Testing the correlations of four spins 1

Let Cᵢⱼ = ⟨Sᵢ·Sⱼ⟩, with ħ = 1. Does any state have these values?
  (a) C₁₂ = −1.2, C₁₃ = −1, C₁₄ = 0.1, C₂₃ = −0.1, C₂₄ = −1.3, C₃₄ = −0.6
  (b) C₁₂ = −1.1, C₁₃ = 0, C₁₄ = −1.3, C₂₃ = −1.3, C₂₄ = −0.1, C₃₄ = −0.3
  (c) C₁₂ = 0.2, C₁₃ = −1.1, C₁₄ = −0.7, C₂₃ = −0.7, C₂₄ = −1.9, C₃₄ = 0.1
  (d) C₁₂ = −1.3, C₁₃ = −0.2, C₁₄ = −0.3, C₂₃ = −0.1, C₂₄ = −0.2, C₃₄ = −2

(a) Each lies in a pair's range, [−2, 1]. The total spin S of a group fixes Σ Sᵢ·Sⱼ over its pairs at [S(S+1) − Σ s(s+1)]/2, and two groups with largest spins a ≥ b have a scalar product of at least −b(a + 1). So sums of C have floors, which the tables test on each group of sites.

For three sites, the sum over all pairs is at least (0 − 3·2)/2, at S = 0. The sum from each site in turn to the rest, such as C₁₂ + C₁₃, is at least (−1)·3.
sites | all pairs ≥ −3 | each site with the rest ≥ −3
1 2 3 | −2.3 | −2.2, −1.3, −1.1
1 2 4 | −2.4 | −1.1, −2.5, −1.2
1 3 4 | −1.5 | −0.9, −1.6, −0.5
2 3 4 | −2 | −1.4, −0.7, −1.9

For four sites, the sum over all pairs is at least (0 − 4·2)/2, at S = 0. The sum from each site in turn to the rest, such as C₁₂ + C₁₃ + C₁₄, is at least (−1)·4. The three ways of splitting them into two pairs give sums such as C₁₃ + C₁₄ + C₂₃ + C₂₄, of at least (−2)·3.
sites | all pairs ≥ −4 | each site with the rest ≥ −4 | two against two ≥ −6
1 2 3 4 | −4.1 | −2.1, −2.6, −1.7, −1.8 | −2.3, −1.8, −4.1

So no state has them: C₁₂ + C₁₃ + C₁₄ + C₂₃ + C₂₄ + C₃₄ = −1.2 − 1 + 0.1 − 0.1 − 1.3 − 0.6 = −4.1 is 2.5% beyond its floor.

(b) Each lies in a pair's range, [−2, 1].

sites | all pairs ≥ −3 | each site with the rest ≥ −3
1 2 3 | −2.4 | −1.1, −2.4, −1.3
1 2 4 | −2.5 | −2.4, −1.2, −1.4
1 3 4 | −1.6 | −1.3, −0.3, −1.6
2 3 4 | −1.7 | −1.4, −1.6, −0.4

sites | all pairs ≥ −4 | each site with the rest ≥ −4 | two against two ≥ −6
1 2 3 4 | −4.1 | −2.4, −2.5, −1.6, −1.7 | −2.7, −4, −1.5

So no state has them: C₁₂ + C₁₃ + C₁₄ + C₂₃ + C₂₄ + C₃₄ = −1.1 − 1.3 − 1.3 − 0.1 − 0.3 = −4.1 is 2.5% beyond its floor.

(c) Each lies in a pair's range, [−2, 1].

sites | all pairs ≥ −3 | each site with the rest ≥ −3
1 2 3 | −1.6 | −0.9, −0.5, −1.8
1 2 4 | −2.4 | −0.5, −1.7, −2.6
1 3 4 | −1.7 | −1.8, −1, −0.6
2 3 4 | −2.5 | −2.6, −0.6, −1.8

sites | all pairs ≥ −4 | each site with the rest ≥ −4 | two against two ≥ −6
1 2 3 4 | −4.1 | −1.6, −2.4, −1.7, −2.5 | −4.4, −1.1, −2.7

So no state has them: C₁₂ + C₁₃ + C₁₄ + C₂₃ + C₂₄ + C₃₄ = 0.2 − 1.1 − 0.7 − 0.7 − 1.9 + 0.1 = −4.1 is 2.5% beyond its floor.

(d) Each lies in a pair's range, [−2, 1].

sites | all pairs ≥ −3 | each site with the rest ≥ −3
1 2 3 | −1.6 | −1.5, −1.4, −0.3
1 2 4 | −1.8 | −1.6, −1.5, −0.5
1 3 4 | −2.5 | −0.5, −2.2, −2.3
2 3 4 | −2.3 | −0.3, −2.1, −2.2

sites | all pairs ≥ −4 | each site with the rest ≥ −4 | two against two ≥ −6
1 2 3 4 | −4.1 | −1.8, −1.6, −2.3, −2.5 | −0.8, −3.7, −3.7

So no state has them: C₁₂ + C₁₃ + C₁₄ + C₂₃ + C₂₄ + C₃₄ = −1.3 − 0.2 − 0.3 − 0.1 − 0.2 − 2 = −4.1 is 2.5% beyond its floor.